Local energies for the Bose–Hubbard model on a tetrahedron

The bonds ⟨ij⟩ are 1–2, 1–3, 1–4, 2–3, 2–4, 3–4. N bosons have H = −Σ t(bᵢ†bⱼ + bⱼ†bᵢ) + Σ U nᵢ(nᵢ − 1)/2. Enclose the lowest eigenvalue E₀ for
  (a) N = 4; t = 3; U = 1
  (b) N = 4; t = 1; U = 4

Bounds are rounded outwards (lower ones down, upper ones up). Percentages come from the rounded numbers as printed.

(a) Use the symmetric wavefunction ψ of the N positions, labelled by the sites' occupations. A hop from a site with n bosons then carries a factor n. No off-diagonal element is positive, so by Perron–Frobenius some ground state is nonnegative and has every symmetry. Up to the site permutations (1 2 3 4) and (1 2), the amplitudes (with their weights) are ψ₁ on 4000 (4), ψ₂ on 3100 (48), ψ₃ on 2200 (36), ψ₄ on 2110 (144), ψ₅ on 1111 (24). The weight w counts the configurations that share an amplitude, times N!/Π nᵢ!. H is symmetric for the squared norm Σ wψ², and ⟨H⟩ = Σ wψ(Hψ)/Σ wψ². On the amplitudes, H acts as
  (Hψ)₁ = 6ψ₁ − 36ψ₂
  (Hψ)₂ = −3ψ₁ − 3ψ₂ − 9ψ₃ − 18ψ₄
  (Hψ)₃ = −12ψ₂ + 2ψ₃ − 24ψ₄
  (Hψ)₄ = −6ψ₂ − 6ψ₃ − 17ψ₄ − 6ψ₅
  (Hψ)₅ = −36ψ₄
The row sums are −30, −33, −34, −35, −36, so E₀ ≥ −36 (Gershgorin).

For any positive ψ, the lowest level is a weighted average of the entry-by-entry ratios Hψ/ψ, as the overlap of ψ with that nonnegative ground state shows. So the least ratio is a lower bound (Barta), while ⟨H⟩ is an upper bound. ψ = (11, 12, 13, 13, 14) gives Hψ = (−366, −420, −430, −455, −468), with ratios of about −33.27, −35, −33.08, −35, −33.43. The least gives E₀ ≥ −35, and ⟨H⟩ = (−16104 − 241920 − 201240 − 851760 − 157248)/(484 + 6912 + 6084 + 24336 + 4704) ≤ −34.5313.

ψ = (63, 71, 74, 77, 81) gives Hψ = (−2178, −2454, −2552, −2665, −2772), with ratios of about −34.57, −34.56, −34.49, −34.61, −34.22. The least gives E₀ ≥ −2665/77 ≥ −34.6104, and ⟨H⟩ = (−548856 − 8363232 − 6798528 − 29549520 − 5388768)/(15876 + 241968 + 197136 + 853776 + 157464) ≤ −34.5438.

Hence −34.6104 ≤ E₀ ≤ −34.5438, a gap of 0.19% of the trial energy's depth below the best unsymmetrized configuration (at 0). Numerically (uncertified) E₀ ≈ −34.5442, so the lower bound has over 99% of the slack.

(b) Now
  (Hψ)₁ = 24ψ₁ − 12ψ₂
  (Hψ)₂ = −ψ₁ + 10ψ₂ − 3ψ₃ − 6ψ₄
  (Hψ)₃ = −4ψ₂ + 8ψ₃ − 8ψ₄
  (Hψ)₄ = −2ψ₂ − 2ψ₃ − 2ψ₄ − 2ψ₅
  (Hψ)₅ = −12ψ₄
The row sums are 12, 0, −4, −8, −12, so E₀ ≥ −12.

ψ = (1, 2, 2, 3, 5) gives Hψ = (0, −5, −16, −24, −36), with ratios 0, −2.5, −8, −8, −7.2. The least gives E₀ ≥ −8, and ⟨H⟩ = (−480 − 1152 − 10368 − 4320)/(4 + 192 + 144 + 1296 + 600) = −4080/559 ≤ −7.2987.

ψ = (3, 6, 8, 12, 19) gives Hψ = (0, −39, −56, −90, −144), with ratios of about 0, −6.5, −7, −7.5, −7.58. The least gives E₀ ≥ −144/19 ≥ −7.5790, and ⟨H⟩ = (−11232 − 16128 − 155520 − 65664)/(36 + 1728 + 2304 + 20736 + 8664) ≤ −7.4263.

ψ = (10, 24, 33, 51, 82) gives Hψ = (−48, −175, −240, −380, −612), with ratios of about −4.8, −7.29, −7.27, −7.45, −7.46. The least gives E₀ ≥ −306/41 ≥ −7.4635, and ⟨H⟩ = (−1920 − 201600 − 285120 − 2790720 − 1204416)/(400 + 27648 + 39204 + 374544 + 161376) ≤ −7.4336.

Hence −7.4635 ≤ E₀ ≤ −7.4336, a gap of 0.40% of the trial energy's depth below the best unsymmetrized configuration (at 0). Numerically E₀ ≈ −7.4341, so the lower bound has 98% of the slack.